Beyond T2 with three-electron density matrices: nitrosomethane (CH₃NO) with C–N at 2.1 Å, (6e, 6o)

The model geometry is Cs, with these bond lengths in Å: C–N 1.44; N–O 1.21; C–H1, C–H2 1.09; C–H3 1.09. Angles: O–N–C 117°, H3–C–N 114°, H1–C–N 107°. Dihedrals: H1–C–N–O −123°, H3–C–N–O 0°. From there C–N is set to 2.1 Å, the pieces moving rigidly. H is the Coulomb Hamiltonian of 6 electrons in the 6 natural orbitals of a ¹A′ CASSCF/cc-pVDZ solution, with 9 inner orbitals (8 a′, 1 a″) kept full. This finite model is defined by its integrals in double precision, and its lower bounds say nothing about the continuum.

Orbitals (Cs labels; main atomic weights):
1 (a′): σ(N–O); O 2p 55%, N 2p 40%
2 (a″): π(N–O); O 2p 59%, N 2p 41%
3 (a′): σ(C–N); N 2p 49%, C 2p 40%
4 (a′): σ*(C–N); C 2p 43%, N 2p 39%
5 (a″): π*(N–O); N 2p 58%, O 2p 40%
6 (a′): σ*(N–O); N 2p 40%, O 2p 31%

The determinant Φ with occupations |222000⟩ lies at −168.7507 hartree. E is H's lowest singlet eigenvalue, in millihartree (mEh) from there, and −E will be called the correlation energy. How much of the gap that the two-electron conditions leave do the four three-electron conditions close, and which of them matter?

Energy bounds are rounded outwards (lower ones down, upper ones up). The gaps and percentages that follow come from the printed numbers, except the last sentence's shares, which are rounded to add up to 100%.

⟨H⟩ is linear in the one- and two-electron density matrices (the moments), so its minimum under conditions that every state obeys is a lower bound, here certified in interval arithmetic. The minimizing moments are called the optimum. With annihilators a, occupations n = a†a and their total N, ⟨B†B⟩ ≥ 0 for any linear combination B of monomials aa (D), a†a† (Q) or a†a (G). For aaa (T1) or a†aa (T2), the three-electron terms cancel in ⟨B†B + BB†⟩ ≥ 0. The moments are spin-invariant, and obey the sum rules ⟨X(N − 6)⟩ = ⟨XS_z⟩ = 0 for X = 1 or a†a.

Full CI (95 ¹A′ functions) gives a state Ψ with the leading weights |222000⟩ 0.851, |220200⟩ 0.087, |202020⟩ 0.033, |112011⟩ 0.013, |022002⟩ 0.0049, |200220⟩ 0.0035. Ψ proves E ≤ −160.8751 and is numerically exact, so a lower bound's gap to that is its own slack. With two-electron moments alone:
conditions | E ≥ | gap | gap over −E | seconds
DQG | −168.35 | 7.4749 | 4.6% | 0.09
DQG+T1 | −163.46 | 2.5849 | 1.6% | 0.2
DQG+T1+T2 | −161.350 | 0.4749 | 0.30% | 0.7

T1 and T2 each ask only that a sum of two squares be positive. With three-electron moments as further unknowns, each square can be held positive alone: ⟨B†B⟩ ≥ 0 for B of type aaa (D3) and a†a†a† (Q3), which add up to T1, and a†aa (E3) and a†a†a (F3), which add up to T2. The sum rules, now also with X = a†a†aa, tie the 20 electron triples to the 15 pairs. The unknowns grow from 204 to 1,579, and the new conditions are matrices of these sizes, by spatial symmetry.
operators | a′ | a″
D3, Q3, spin 1/2 | 36 | 34
D3, Q3, spin 3/2 | 8 | 12
E3, F3, spin 1/2 | 112 | 104
E3, F3, spin 3/2 | 44 | 46

Each line below adds some of them to DQG+T1+T2. An eigenvalue is the least value of a condition's mean square over B with coefficients of norm 1, and the last column has those below −10⁻⁵ of the conditions left out, at the optimum found. That optimum is uncertified. Its three-electron moments do not enter ⟨H⟩ and need not be unique, so one violated inequality can sometimes be mended at no cost, even where the whole condition cannot.
added | E ≥ | gap over −E | share of the DQG+T1+T2 gap closed | seconds | eigenvalues
D3 and Q3 | −161.349 | 0.29% | 0.2% | 5.4 | E3 −0.0032, F3 −0.0035
E3 | −160.9056 | 0.019% | 94% | 6.9 | D3 −0.00001, Q3 −0.00044, F3 −0.00061
F3 | −160.9158 | 0.025% | 91% | 6.1 | D3 −0.00048, Q3 −0.00001, E3 −0.00073
E3 and F3 | −160.8860 | 0.0068% | 98% | 6.6 | –
all four | −160.8857 | 0.0066% | 98% | 8.0 | –

With D3 and Q3, the optimum violates F3, for example on orbitals 1 [σ(N–O)], 3 [σ(C–N)] and 4 [σ*(C–N)]. Take B₁ = a†₁↑a†₄↓a₃↓ and B₂ = a†₁↑a†₃↑a₄↑.
rounded mean of | Ψ | optimum
B₁†B₁ = (1−n₁↑)n₃↓(1−n₄↓) = n₃↓ − n₁↑n₃↓ − n₃↓n₄↓ + n₁↑n₃↓n₄↓ | 0.0124 | 0.0129
B₂†B₂ = (1−n₁↑)(1−n₃↑)n₄↑ | 0.0014 | 0.0009
B₁†B₂ = (1−n₁↑)a†₃↑a†₃↓a₄↓a₄↑ | −0.0040 | −0.0041
In the last column the cross term's size exceeds the Cauchy–Schwarz limit √(0.0129×0.0009) = 0.0034. For B = B₁ + 3B₂, ⟨B†B⟩ = 0.0129 + 9×0.0009 − 6×0.0041 = −0.0036, against 0.0010 in Ψ. T2 lets this pass, because the optimum's ⟨BB†⟩ is about 6.4, which makes up for it. Imposing this 2×2 block alone gains next to nothing.

With E3, the optimum violates F3, for example on orbitals 1 [σ(N–O)], 2 [π(N–O)], 3 [σ(C–N)], 4 [σ*(C–N)] and 6 [σ*(N–O)]. Take B₁ = a†₆↑a†₆↓a₂↓, B₂ = a†₄↑a†₄↓a₂↓, B₃ = a†₃↑a†₃↓a₂↓ and B₄ = a†₁↑a†₁↓a₂↓.
rounded mean of | Ψ | optimum
B₁†B₁ = n₂↓(1−n₆↑)(1−n₆↓) = n₂↓ − n₂↓n₆↑ − n₂↓n₆↓ + n₂↓n₆↑n₆↓ | 0.93965 | 0.93961
B₂†B₂ = n₂↓(1−n₄↑)(1−n₄↓) | 0.86242 | 0.86237
B₃†B₃ = n₂↓(1−n₃↑)(1−n₃↓) | 0.08850 | 0.08849
B₄†B₄ = (1−n₁↑)(1−n₁↓)n₂↓ | 0.00579 | 0.00577
B₁†B₂ = n₂↓a†₄↑a†₄↓a₆↓a₆↑ | 0.00135 | 0.00142
B₁†B₃ = n₂↓a†₃↑a†₃↓a₆↓a₆↑ | −0.00337 | −0.00349
B₁†B₄ = n₂↓a†₁↑a†₁↓a₆↓a₆↑ | −0.07179 | −0.07184
B₂†B₃ = n₂↓a†₃↑a†₃↓a₄↓a₄↑ | −0.27605 | −0.27604
B₂†B₄ = n₂↓a†₁↑a†₁↓a₄↓a₄↑ | −0.00411 | −0.00443
B₃†B₄ = n₂↓a†₁↑a†₁↓a₃↓a₃↑ | 0.00156 | 0.00133
For B = B₁ + 5B₂ + 15B₃ + 12B₄, the last column gives ⟨B†B⟩ = 0.93961 + 25×0.86237 + 225×0.08849 + 144×0.00577 + 10×0.00142 − 30×0.00349 − 24×0.07184 − 150×0.27604 − 120×0.00443 + 360×0.00133 = −0.03347, against 0.09675 in Ψ. T2 lets this pass, because the optimum's ⟨BB†⟩ is about 13, which makes up for it. Imposing this 4×4 block alone gains next to nothing.

With F3, the optimum violates E3, for example on orbitals 2 [π(N–O)], 3 [σ(C–N)], 4 [σ*(C–N)], 5 [π*(N–O)] and 6 [σ*(N–O)]. Take B₁ = a†₅↓a₃↓a₃↑, B₂ = a†₅↓a₄↓a₄↑ and B₃ = a†₂↓a₆↓a₆↑.
rounded mean of | Ψ | optimum
B₁†B₁ = n₃↑n₃↓(1−n₅↓) = n₃↑n₃↓ − n₃↑n₃↓n₅↓ | 0.86262 | 0.86257
B₂†B₂ = n₄↑n₄↓(1−n₅↓) | 0.08842 | 0.08840
B₃†B₃ = (1−n₂↓)n₆↑n₆↓ | 0.00102 | 0.00106
B₁†B₂ = (1−n₅↓)a†₃↑a†₃↓a₄↓a₄↑ | −0.27606 | −0.27603
B₁†B₃ = a†₃↑a†₃↓a₅↓a†₂↓a₆↓a₆↑ = −a†₂↓a†₃↑a†₃↓a₆↓a₆↑a₅↓ | −0.00013 | −0.00016
B₂†B₃ = a†₄↑a†₄↓a₅↓a†₂↓a₆↓a₆↑ = −a†₂↓a†₄↑a†₄↓a₆↓a₆↑a₅↓ | 0.00006 | −0.00041
For B = 5B₁ + 16B₂ + 6B₃, the last column gives ⟨B†B⟩ = 25×0.86257 + 256×0.08840 + 36×0.00106 − 160×0.27603 − 60×0.00016 − 192×0.00041 = −0.02031, against 0.07186 in Ψ. T2 lets this pass, because the optimum's ⟨BB†⟩ is about 42, which makes up for it. Imposing this 3×3 block alone gains next to nothing.

The optima can be compared with Ψ. In this selection, n with no arrow counts both spins, and S is an orbital's spin.
rounded mean of | Ψ | all four | DQG+T1+T2 | DQG
n₁ | 1.971 | 1.971 | 1.971 | 1.967
n₂ | 1.906 | 1.906 | 1.906 | 1.895
n₃ | 1.811 | 1.811 | 1.810 | 1.803
n₄ | 0.189 | 0.189 | 0.190 | 0.195
n₅ | 0.094 | 0.094 | 0.094 | 0.108
n₆ | 0.028 | 0.028 | 0.029 | 0.032
a†₄↑a†₄↓a₃↓a₃↑ | −0.289 | −0.289 | −0.289 | −0.291
a†₅↑a†₅↓a₂↓a₂↑ | −0.189 | −0.189 | −0.188 | −0.199
a†₆↑a†₆↓a₁↓a₁↑ | −0.077 | −0.077 | −0.079 | −0.085
S₁·S₆ | −0.009 | −0.009 | −0.009 | −0.010
S₂·S₅ | −0.009 | −0.009 | −0.009 | −0.007

So −160.8857 ≤ E ≤ −160.8751. The three-electron conditions divide the gap by about 0.4749/0.0106 = 45, for 11 times the run time. What is left is the sum of the certificate's squares in Ψ. In the one found, before rounding, F3 holds 48%, E3 holds 48% and the others 4%.